Sums of squares for the gap of a 6-state chain with a matrix-product ground state

On an infinite chain with the states |0⟩, |1⟩, |2⟩, |3⟩, |4⟩, |5⟩, Ω has amplitudes ⋯A(s₁)A(s₂)⋯, where
A(0) = [[2,0,0], [0,2,0], [0,0,−1]]
A(1) = [[0,2,0], [0,0,1], [0,0,0]]
A(2) = [[0,0,0], [1,0,0], [0,2,0]]
A(3) = [[0,0,1], [0,0,0], [0,0,0]]
A(4) = [[1,0,0], [0,−2,0], [0,0,2]]
A(5) = [[0,0,0], [0,0,0], [1,0,0]]
In H = Σhᵢ, each h = P₁ + P₂ + 3P₃ + 3P₄ + 3P₅ + 2P₆ acts on 2 adjacent sites. The P's project on the spans of these vectors:
P₁: |13⟩; |25⟩; |31⟩; |33⟩; |52⟩; |55⟩
P₂: |04⟩ − |40⟩; |00⟩ − |12⟩ + |21⟩ − |35⟩ − |44⟩ + |53⟩; |00⟩ − 2|12⟩ − |53⟩; 2|21⟩ + |35⟩ − |44⟩; |04⟩ + 2|21⟩ − 2|35⟩ − 2|53⟩
P₃: |10⟩ + |14⟩ − |23⟩; |14⟩ + |32⟩ + |41⟩; |01⟩ − |10⟩ − |23⟩ − |32⟩ + |41⟩; |10⟩ + |14⟩ + |23⟩ − |32⟩ + |41⟩
P₄: |02⟩ + |42⟩ − |51⟩; |15⟩ + |24⟩ + |42⟩; |02⟩ + |15⟩ − |20⟩ − |24⟩ + |51⟩; |02⟩ − |15⟩ + |24⟩ + |42⟩ + |51⟩
P₅: |03⟩ − |11⟩; |03⟩ − |34⟩; |30⟩ + |43⟩; |03⟩ + |30⟩ − |43⟩
P₆: |05⟩ + |54⟩; |22⟩ − |45⟩; |22⟩ − |50⟩; |05⟩ + |22⟩ − |54⟩
Bound the bulk gap Δ.

All bounds are rounded outwards (lower ones down, upper ones up). The percentage width comes from the printed bounds, as does the factor after “at least”, which is rounded down.

The entries of A(s₁)A(s₂) give the 2-site states that occur in Ω:
(1,1): 4|00⟩ + 2|04⟩ + 2|12⟩ + |35⟩ + 2|40⟩ + |44⟩
(1,2): 4|01⟩ + 4|10⟩ − 4|14⟩ + 2|32⟩ + 2|41⟩
(1,3): 2|03⟩ + 2|11⟩ − |30⟩ + 2|34⟩ + |43⟩
(2,1): 2|02⟩ + |15⟩ + 2|20⟩ + |24⟩ − 2|42⟩
(2,2): 4|00⟩ − 4|04⟩ + 2|12⟩ + 2|21⟩ − 4|40⟩ + 4|44⟩
(2,3): 2|01⟩ − |10⟩ + 2|14⟩ + |23⟩ − 2|41⟩
(3,1): −|05⟩ + 2|22⟩ + 2|45⟩ + 2|50⟩ + |54⟩
(3,2): −2|02⟩ + 4|20⟩ − 4|24⟩ + 4|42⟩ + 2|51⟩
(3,3): |00⟩ − 2|04⟩ + 2|21⟩ − 2|40⟩ + 4|44⟩ + |53⟩
They span 9 of 36 dimensions. Products of length 2 span all 3×3 matrices and 3 sites have exactly 9 zero-energy states. So on any longer stretch those differ only by their end indices, and Ω is the infinite chain's only one.

The transfer map E(X) = ΣA(s)XA(s)ᵀ is [[5,4,1], [1,8,1], [1,4,5]] on X₁₁,X₂₂,X₃₃, [[2,2], [2,−6]] on X₁₂,X₂₃ (likewise transposed) and 0 on X₁₃ (likewise transposed). From x²(x − 4)²(x − 10)(x² + 4x − 16)² = 0 its top eigenvalue is λ = 10, with left eigenvector L = diag(1, 4, 1) and right R = diag(1, 1, 1). The next in modulus is −6.47, so the correlation length is 2.30.

One site has density matrix [[21,0,0,0,−16,0], [0,8,0,0,0,0], [0,0,8,0,0,0], [0,0,0,1,0,0], [−16,0,0,0,21,0], [0,0,0,0,0,1]]/60. A single mode Σₓe^(ikx)(Oₓ − ⟨O⟩)Ω is orthogonal to Ω, so Δ is at most its energy f/S, where f and S are the Fourier sums over all x of ⟨O₀†HOₓ⟩ and of the connected Cₓ = ⟨O₀†Oₓ⟩. The 9 best distinct bounds from the |s⟩⟨t|, with k the best multiple of π/2 or π/3 for each O:
O | ⟨O⟩ | C₀, C₁, C₂ | f | k | S | Δ ≤
|0⟩⟨1| | 0 | 2/15, 1/75, 17/750 | 0.2014 + (32/6975) cos k | π | 1/5 | 0.985
|0⟩⟨2| | 0 | 2/15, 1/75, 17/750 | 0.212 + (32/6975) cos k | π | 1/5 | 1.04
|1⟩⟨4| | 0 | 7/20, −1/25, 19/750 | 0.744 + 0.0894 cos k | π | 379/660 | 1.14
|2⟩⟨0| | 0 | 7/20, 1/75, 17/750 | 0.732 + 0.234 cos k | π | 5/12 | 1.20
|2⟩⟨4| | 0 | 7/20, −1/25, 19/750 | 0.682 + 0.147 cos k | π | 379/660 | 0.932
|4⟩⟨0| | −4/15 | 251/900, 11/225, 22/1125 | 0.572 − 0.0115 cos k | 0 | 0.442 | 1.27
|4⟩⟨1| | 0 | 2/15, −1/25, 19/750 | 0.240 + (76/2325) cos k | π | 59/165 | 0.580
|4⟩⟨2| | 0 | 2/15, −1/25, 19/750 | 0.251 + (76/2325) cos k | π | 59/165 | 0.611
|4⟩⟨4| | 7/20 | 91/400, 1/80, 1/200 | 0.541 − 0.213 cos k | 0 | 323/1200 | 1.22
Optimizing a plane wave of one tensor B that replaces the A's on 1, 2 sites (45, 270 parameters, 0.2 s) gives Δ ≤ 0.117, 0.104 at k = π.

Lower bounds. Let εₘ be the least nonzero level of m consecutive terms with open ends. Terms more than 1 apart commute, so their products are ≥ 0, and ‖h‖ ≤ 3. Squaring the block and adding its translates, as Knabe did, then gives Δ ≥ (mεₘ − 3)/(m − 1), which no length below makes positive. More flexibly, a semidefinite program makes Σᵢⱼhᵢhⱼ/(m − |i − j|) − γΣhᵢ/m + Y⊗1 − 1⊗Y ≥ 0 on the block, where Y acts on the excited states of m − 1 terms, within each class of strings that they connect. Over all translates Y cancels and only distant products are missing, so H² ≥ γH and Δ ≥ γ.
m | largest matrix | εₘ ≥ | unknowns in Y | γ | seconds
2 | 38 | 0.1841 | 61 | fails (≈ −0.97) | 0.1
3 | 196 | 0.2191 | 2678 | 0.0301 | 9.6

What mattered at m = 3. Each version of that inequality is limited by a worst block state (uncertified), whose products at distance 0, 1, … add up to about the best γ, in units of its energy. With Y = 0 it has 22, 54, 24% of its energy on successive terms, whereas Y forces equal shares.
version | % of its energy in the leading parts of h | products by distance | γ
Y = 0 | P₂: 30, P₃: 28, P₄: 27, P₅: 8, the rest: 7 | 2.323, −3.068, 0.196 | none
no products beyond distance 1 | P₂: 44, P₃: 20, P₄: 19, P₅: 9, the rest: 8 | 2.017, −2.702 | none
full | P₂: 36, P₄: 19, P₆: 16, P₃: 15, the rest: 14 | 2.0505, −2.1324, 0.1121 | 0.0301
The best trial state puts 3, 33, 4, 31, <1, 29% of its energy in P₁, P₂, P₃, P₄, P₅, P₆.

So 0.0301 ≤ Δ ≤ 0.104, a width of 71% of the upper bound. The level ε₃ exceeds Δ by a factor of at least 2.1. A ring of 5 sites has gap 0.188 (uncertified), but these bounds are for the infinite chain.